Positive kernels for the spin-½ chain with Ising couplings 1/r⁴, short-range XX bonds and short-range Ising bonds

Each site n ∈ ℤ has a spin Sₙ of length ½ (ħ = 1), and

H = Σₙ Σᵣ J(r) SᶻₙSᶻₙ₊ᵣ + Σₙ [SˣₙSˣₙ₊₁ + SʸₙSʸₙ₊₁ − 1.5 SᶻₙSᶻₙ₊₁],

with J(r) = 1/r⁴ for every r ≥ 1. Bound the ground-state energy per site, e, with no cut-off on the range.

Bounds are rounded outwards (lower ones down, upper ones up), and each term of a lower bound, such as the self-energy, is rounded down. Gaps and percentages come from the printed numbers.

For a block of ℓ adjacent spins with total spin T, let Q(ℓ) = (Tᶻ)² ≥ 0. Summed over positions, it holds each pair at distance r < ℓ with weight 2(ℓ − r), and each (Sᶻₙ)² with weight ℓ. Since J = 1, 1/16, 1/81, 1/256, 1/625, 1/1296, … is convex, the numbers a(ℓ) = [J(ℓ − 1) − 2J(ℓ) + J(ℓ + 1)]/2 are positive: a(4) ≈ 0.00307, a(5) ≈ 0.000739, a(6) ≈ 0.000237, a(7) ≈ 0.0000914, …. Per site, the sum of a(ℓ)Q(ℓ) over ℓ ≥ 4 is ½G(0) (Sᶻₙ)² + Σᵣ G(r) SᶻₙSᶻₙ₊ᵣ, where G equals J for r ≥ 3 and continues inwards along a straight line, G(2) = 431/20736, G(1) = 101/3456 and G(0) = 781/20736. G is called a positive kernel because this operator is nonnegative. Odd blocks have half-integer spin and Q ≥ 1/4, so it is even at least (1/4)[a(5) + a(7) + …] ≥ 0.0002.

Taking that operator out of H leaves J − G = 3355/3456 at r = 1 and 865/20736 at r = 2, the short-range terms, and the self-energy −(781/41472) (Sᶻₙ)² = −781/165888. Apart from that constant, this is the sum of the translates of

K = −(1829/6912) (Sᶻ₁Sᶻ₂ + Sᶻ₂Sᶻ₃) + (865/20736) Sᶻ₁Sᶻ₃ + (1/2) (Sˣ₁Sˣ₂ + Sʸ₁Sʸ₂ + Sˣ₂Sˣ₃ + Sʸ₂Sʸ₃),

and so at least K's lowest level per site. The sectors of K begin at −0.2956 for total Sᶻ = ±½ (3 states) and −10109/82944 ≈ −0.122 for ±3/2 (1). So e ≥ −0.2956 − 0.0048 + 0.0002 = −0.3002.

A matrix-product state of bond dimension 24, with blocks of over 49 spins bounded piecewise by Cauchy–Schwarz, gives e ≤ −0.2760. It has ⟨Q(4)⟩ = 0.46, ⟨Q(5)⟩ = 0.49, ⟨Q(6)⟩ = 0.52, ⟨Q(7)⟩ = 0.54 and ⟨Q(12)⟩ = 0.62. Its Σ a(ℓ)[⟨Q(ℓ)⟩ − min Q(ℓ)] over 4 ≤ ℓ ≤ 49 is 0.0018, which is 7% of the gap from −0.2760 down to −0.3002.

Using only blocks with ℓ ≥ 6 gives G(0), …, G(4) ≈ 0.00574, 0.00491, 0.00409, 0.00326, 0.00243, so J − G ≈ 0.9951, 0.0584, 0.0091, 0.0015. Sharing each remaining term unevenly among its copies on five spins gives

K = −0.18 Sᶻ₁Sᶻ₂ − 0.07245 Sᶻ₂Sᶻ₃ − 0.07245 Sᶻ₃Sᶻ₄ − 0.18 Sᶻ₄Sᶻ₅ + 0.0584 Sᶻ₂Sᶻ₄ + 0.00455 Sᶻ₁Sᶻ₄ + 0.00455 Sᶻ₂Sᶻ₅ + 0.0015 Sᶻ₁Sᶻ₅ + 0.26 (Sˣ₁Sˣ₂ + Sʸ₁Sʸ₂) + 0.24 (Sˣ₂Sˣ₃ + Sʸ₂Sʸ₃) + 0.24 (Sˣ₃Sˣ₄ + Sʸ₃Sʸ₄) + 0.26 (Sˣ₄Sˣ₅ + Sʸ₄Sʸ₅).

The sectors of K begin at −0.28584 for total Sᶻ = ±½, −0.237 for ±3/2 and −4359/40000 ≈ −0.109 for ±5/2. So e ≥ −0.2859 − 0.0008 (self-energy) − 0.0001 (rounding of the couplings) = −0.2868, leaving out the odd blocks' gain of about 0.00003.

Below, couplings that fit in a cluster are bounded by minimizing over density matrices with equal left and right marginals. The longer ones are each set to their least value, −0.25 J(r), or absorbed in a kernel that equals J at those distances. It is the straight line, or an optimized one that may hold any squares of weighted sums of 25 adjacent spins and reweight the odd blocks. A gap is the distance to −0.2760 as a fraction of |e| ≈ 0.2760.

spins | ΣJ beyond the cluster | bond by bond | gap | straight line | gap | optimized | gap | its time
3 | 0.020 | −0.305 | 11% | −0.3001 | 8.7% | −0.3001 | 8.7% | 0.1 s
4 | 0.0075 | −0.303 | 9.8% | −0.3001 | 8.7% | −0.3001 | 8.7% | 0.1 s
5 | 0.0036 | −0.288 | 4.3% | −0.2864 | 3.8% | −0.2864 | 3.8% | 0.1 s
6 | 0.0020 | −0.288 | 4.3% | −0.2864 | 3.8% | −0.2864 | 3.8% | 0.2 s
7 | 0.0012 | −0.2821 | 2.2% | −0.2818 | 2.1% | −0.2818 | 2.1% | 0.3 s
8 | 0.00078 | −0.2821 | 2.2% | −0.2818 | 2.1% | −0.2818 | 2.1% | 2 s

Altogether −0.2818 ≤ e ≤ −0.2760. The lower bound comes from the table's optimized entry for seven spins, by a separate certificate that is not printed. On eight spins the treatment of the far bonds hardly matters. The kernels there, and the uncertified means of SᶻₙSᶻₙ₊ᵣ, are:

r | J | straight-line G | optimized G | mean with the optimized G | in the trial state
0 | – | 0.00098 | 0.00124 | – | –
1 | 1.0 | 0.00089 | 0.00116 | −0.076 | −0.070
2 | 0.063 | 0.00079 | 0.00107 | −0.028 | −0.024
3 | 0.012 | 0.00070 | 0.00095 | −0.016 | −0.010
4 | 0.0039 | 0.00061 | 0.00081 | −0.010 | −0.004
5 | 0.0016 | 0.00052 | 0.00066 | −0.016 | −0.003
6 | 0.00077 | 0.00043 | 0.00051 | −0.028 | −0.002
7 | 0.00042 | 0.00034 | 0.00038 | −0.076 | −0.002